Ground state of 12 particles with the logarithmic repulsion −ln r on an open cylinder

12 identical classical particles lie on the cylinder ρ = 1, 0 ≤ z ≤ 4 (ρ is the distance from the z axis). Each of the 66 pairs adds v = −ln r, with r the straight-line distance. Enclose the lowest energy E₀ over all configurations.

Bounds, including the cost of any other n, are rounded outwards (lower ones down, upper ones up). Gaps come from the printed bounds.

The tangent in r² at r = 3.3 gives v ≥ −0.69393 − 0.045914r² (rounded outwards). All points lie in a ball of squared radius 5, so Σ_pairs r² ≤ 720, and E₀ ≥ −78.9. A regular 12-gon at ρ = 1 has the distances 0.518, 1, 1.414, 1.732, 1.932, 2. Unrounded, they give v = 0.658, 0, −0.347, −0.549, −0.658, −0.693, so E₀ ≤ −14.9.

The best of 600 numerical descents (point group D6d), with its particles grouped by place on the meridian, and with distances and energies from the unrounded positions:
particles | ρ | z | azimuths φ (°) | nearest r | Σv within
6 | 1 | 0 | 0 60 120 180 240 300 | 1 | −5.375
6 | 1 | 4 | 30 90 150 210 270 330 | 1 | −5.375
Pairs between rows add −51.971. The total, verified and rounded up, gives E₀ ≤ −62.721.

Let K(x, x′) = Σ_m K_m(s, s′) cos m(φ − φ′), s being the place on the meridian. If each K_m is a positive semidefinite form in a few functions of s, then Σ_ij K, with i = j included, is a sum of squares. Subtracting it and sharing the one-body terms among the pairs gives E₀ ≥ 66 min [v − 2K(x, x′) + W(x) + W(x′)] with W = −K(x, x)/11. With functions adapted to the trial configuration above, a semidefinite program picks K at sampled positions, and the minimum is then bounded rigorously on small cells that cover all positions. Its dual, the relaxed optimum, is a pair distribution that no configuration need have. The table gives its (uncertified) particle count and mean z in zones cut midway between the rows above. Gaps are relative to 12a|v′(a)| = 12.0, with a = 1.00 the median nearest distance.
functions for m = 0, 1, … | relaxed optimum | lower bound | gap | seconds
4 2 | 5.99 at 0.13, 6.01 at 3.87 | −65.70 | 25% | 3.9
5 3 2 | 6 at 0.15, 6 at 3.85 | −63.87 | 9.6% | 4.1
7 5 4 3 | 6 at 0.09, 6 at 3.91 | −62.854 | 1.1% | 5.3
9 7 7 6 4 2 | 6.5 at 0.31, 5.5 at 4 | −62.779 | 0.48% | 4.2
12 10 10 9 8 7 5 3 | 6.49 at 0.31, 5.51 at 4 | −62.777 | 0.47% | 5.2

A harmonic costs nothing on a thin ring where its own sum vanishes. On the trial's first row of 6, the unrounded angles give Σ_ij cos m(φ − φ′) = 0, 0, 0, 0, 0, 36, 0 for m = 1 to 7. Of the best kernel's gap of 0.056 (with shares from unrounded values), 75% is the trial's Σ_ij K, led by m = 0 (75%). Passing from sampled positions to whole cells loses 2%, and the rest is pairs above the minimum.

The number n of particles with z < 2 is 6 in the trial and 5.50 in the best kernel's relaxed optimum. Adding up the table's zones by their means would give 6.49, but the cut runs through a zone. Once n is fixed, pairs with two, one or no particles there can have separate minima. For n = 6 a new kernel gives 15 × (−0.951216) + 36 × (−0.951192) + 15 × (−0.951193) ≥ −62.780. One more kernel is made for n = 0 to 5 together and one for n = 7 to 12 together (13 s in all), and each n takes the best bound from any kernel, the earlier ones included:
n | E, at least
0 to 3 | −61.355
4 | −61.959
5 | −62.586
6 | −62.777
7 | −62.606
8 | −61.975
9 to 12 | −61.366
Every ground state thus has n = 6, and any other n costs at least 0.11 more. In all, −62.777 ≤ E₀ ≤ −62.721, a gap of 0.47% against the tangent's 135%.